Onsager's bound with moving nuclei: two of charge 4 and mass 1/2, with six of charge −1

In the 3D continuum and in atomic units, two particles of mass 1/2 and charge 4 and six of mass 1 and charge −1 interact by Coulomb forces alone. No exchange symmetry is imposed. Bound E, the bottom of the spectrum at zero total momentum.

Final and intermediate bounds are rounded outwards (lower ones down, upper ones up), with their coefficients rounded in the safe direction. Gaps come from the printed bounds.

1. Equal shares. Drop the repulsions, and let each particle split its kinetic energy equally among its attractive pairs. Each of the 12 pairs is a hydrogen atom, ak² − 4/r ≥ −16/(4a), where k is conjugate to r and a = 1/6 + 1/4 = 5/12. So E ≥ −192/(4·(5/12)) = −115.2.

2. Tuned shares. Write the momenta as Q/2 + uᵢ for the positive particles and −Q/6 + vⱼ for the negative ones, where Σ uᵢ = Σ vⱼ = 0. Let S = Σ uᵢ² and S′ = Σ vⱼ². The commutators of rᵢⱼ with uᵢ, −vⱼ and Q are 1/2, 5/6 and 1 times the canonical one. The kinetic energy is S + S′/2 + 7Q²/12. Since (1/2)·0.485 + (5/6)·0.594 + 0.2625 = 1, k = 0.485uᵢ − 0.594vⱼ + 0.2625Q is conjugate to rᵢⱼ, and Σ k² ≤ 1.4114S + 0.70568S′ + 0.82688Q². With a = 0.705, aΣ k² is at most the kinetic energy, term by term, so E ≥ −192/(4·0.705) = −3200/47 ≥ −68.09.

3. Onsager's argument. Split 1/r = w + s with s = δ/(e^(δr) − 1). At wavenumber cδ, w's Fourier transform is proportional to 1/c² − Σ 2n/(n² + c²)², which is positive (Mathieu). So Σ qᵢqⱼw ≥ 0 with i = j included, and w(0) = δ/2. The w terms of all pairs are at least −(2·16 + 6)δ/4. Of the s terms keep only the attractions, with the last step's a and Hulthén's ak² − 4s ≥ −(4 − aδ)²/(4a):
E ≥ −12(4 − 0.705δ)²/(4·0.705) − 19δ/2 ≥ −68.09 + 29δ/2 − 2.115δ². At δ = 3.4, E ≥ −43.24.

4. A trial state. Form two separate atoms. In a product of e^(−ζr) about a nucleus, the recoil's cross terms vanish, and the reduced mass is 1/3. Each pair repels by 5ζ/8.
With three particles attached, the energy 9ζ²/2 − 12ζ + 15ζ/8 is −729/128 at ζ = 9/8.
So E ≤ −2·(729/128) = −729/64 ≤ −11.39.

Result: −43.24 ≤ E ≤ −11.39. Relative to the trial state's total binding, 11.39, the gaps are 911% (equal shares), 498% (tuned shares) and 280% (Onsager).

Second case. Two particles of mass 2 and charge 4 and six of mass 1 and charge −1 interact by Coulomb forces alone.

1. Equal shares. Each of the 12 pairs is a hydrogen atom, ak² − 4/r ≥ −16/(4a), where k is conjugate to r and a = 1/24 + 1/4 = 7/24. So E ≥ −192/(4·(7/24)) = −1152/7 ≥ −164.58.

2. Tuned shares. The kinetic energy is S/4 + S′/2 + 5Q²/24. Since (1/2)·0.314 + (5/6)·0.769 + 1213/6000 = 1, k = 0.314uᵢ − 0.769vⱼ + (1213/6000)Q is conjugate to rᵢⱼ, and Σ k² ≤ 0.59158S + 1.1828S′ + 0.49046Q². With a = 0.422, aΣ k² is at most the kinetic energy, term by term, so E ≥ −192/(4·0.422) = −24000/211 ≥ −113.75.

3. Onsager's argument. The w terms of all pairs are at least −(2·16 + 6)δ/4.
E ≥ −12(4 − 0.422δ)²/(4·0.422) − 19δ/2 ≥ −113.75 + 29δ/2 − 1.266δ². At δ = 5.7, E ≥ −72.24.

4. A trial state. Form two separate atoms. In a product of e^(−ζr) about a nucleus, the recoil's cross terms vanish, and the reduced mass is 2/3. Each pair repels by 5ζ/8.
With three particles attached, the energy 9ζ²/4 − 12ζ + 15ζ/8 is −729/64 at ζ = 9/4.
So E ≤ −2·(729/64) = −729/32 ≤ −22.78.

Result: −72.24 ≤ E ≤ −22.78. Relative to the trial state's total binding, 22.78, the gaps are 622% (equal shares), 399% (tuned shares) and 217% (Onsager).

Third case. Two particles of mass 4 and charge 4 and six of mass 1 and charge −1 interact by Coulomb forces alone.

1. Equal shares. Each of the 12 pairs is a hydrogen atom, ak² − 4/r ≥ −16/(4a), where k is conjugate to r and a = 1/48 + 1/4 = 13/48. So E ≥ −192/(4·(13/48)) = −2304/13 ≥ −177.24.

2. Tuned shares. The kinetic energy is S/8 + S′/2 + 7Q²/48. Since (1/2)·0.241 + (5/6)·0.835 + 551/3000 = 1, k = 0.241uᵢ − 0.835vⱼ + (551/3000)Q is conjugate to rᵢⱼ, and Σ k² ≤ 0.34849S + 1.3945S′ + 0.40481Q². With a = 0.358, aΣ k² is at most the kinetic energy, term by term, so E ≥ −192/(4·0.358) = −24000/179 ≥ −134.08.

3. Onsager's argument. The w terms of all pairs are at least −(2·16 + 6)δ/4.
E ≥ −12(4 − 0.358δ)²/(4·0.358) − 19δ/2 ≥ −134.08 + 29δ/2 − 1.074δ². At δ = 6.8, E ≥ −85.15.

4. A trial state. Form two separate atoms. In a product of e^(−ζr) about a nucleus, the recoil's cross terms vanish, and the reduced mass is 0.8. Each pair repels by 5ζ/8.
With three particles attached, the energy 15ζ²/8 − 12ζ + 15ζ/8 is −13.66875 at ζ = 2.7.
So E ≤ −2·13.66875 ≤ −27.33.

Result: −85.15 ≤ E ≤ −27.33. Relative to the trial state's total binding, 27.33, the gaps are 549% (equal shares), 391% (tuned shares) and 212% (Onsager).

Fourth case. Two particles of mass 10 and charge 4 and six of mass 1 and charge −1 interact by Coulomb forces alone.

1. Equal shares. Each of the 12 pairs is a hydrogen atom, ak² − 4/r ≥ −16/(4a), where k is conjugate to r and a = 1/120 + 1/4 = 31/120. So E ≥ −192/(4·(31/120)) = −5760/31 ≥ −185.9.

2. Tuned shares. The kinetic energy is S/20 + S′/2 + 13Q²/120. Since (1/2)·0.164 + (5/6)·0.897 + 0.1705 = 1, k = 0.164uᵢ − 0.897vⱼ + 0.1705Q is conjugate to rᵢⱼ, and Σ k² ≤ 0.16138S + 1.6093S′ + 0.34885Q². With a = 0.309, aΣ k² is at most the kinetic energy, term by term, so E ≥ −192/(4·0.309) = −16000/103 ≥ −155.4.

3. Onsager's argument. The w terms of all pairs are at least −(2·16 + 6)δ/4.
E ≥ −12(4 − 0.309δ)²/(4·0.309) − 19δ/2 ≥ −155.4 + 29δ/2 − 0.927δ². At δ = 7.8, E ≥ −98.7.

4. A trial state. Form two separate atoms. In a product of e^(−ζr) about a nucleus, the recoil's cross terms vanish, and the reduced mass is 10/11. Each pair repels by 5ζ/8.
With three particles attached, the energy 1.65ζ² − 12ζ + 15ζ/8 is −10935/704 at ζ = 135/44.
So E ≤ −2·(10935/704) = −10935/352 ≤ −31.0.

Result: −98.7 ≤ E ≤ −31.0. Relative to the trial state's total binding, 31.0, the gaps are 500% (equal shares), 401% (tuned shares) and 218% (Onsager).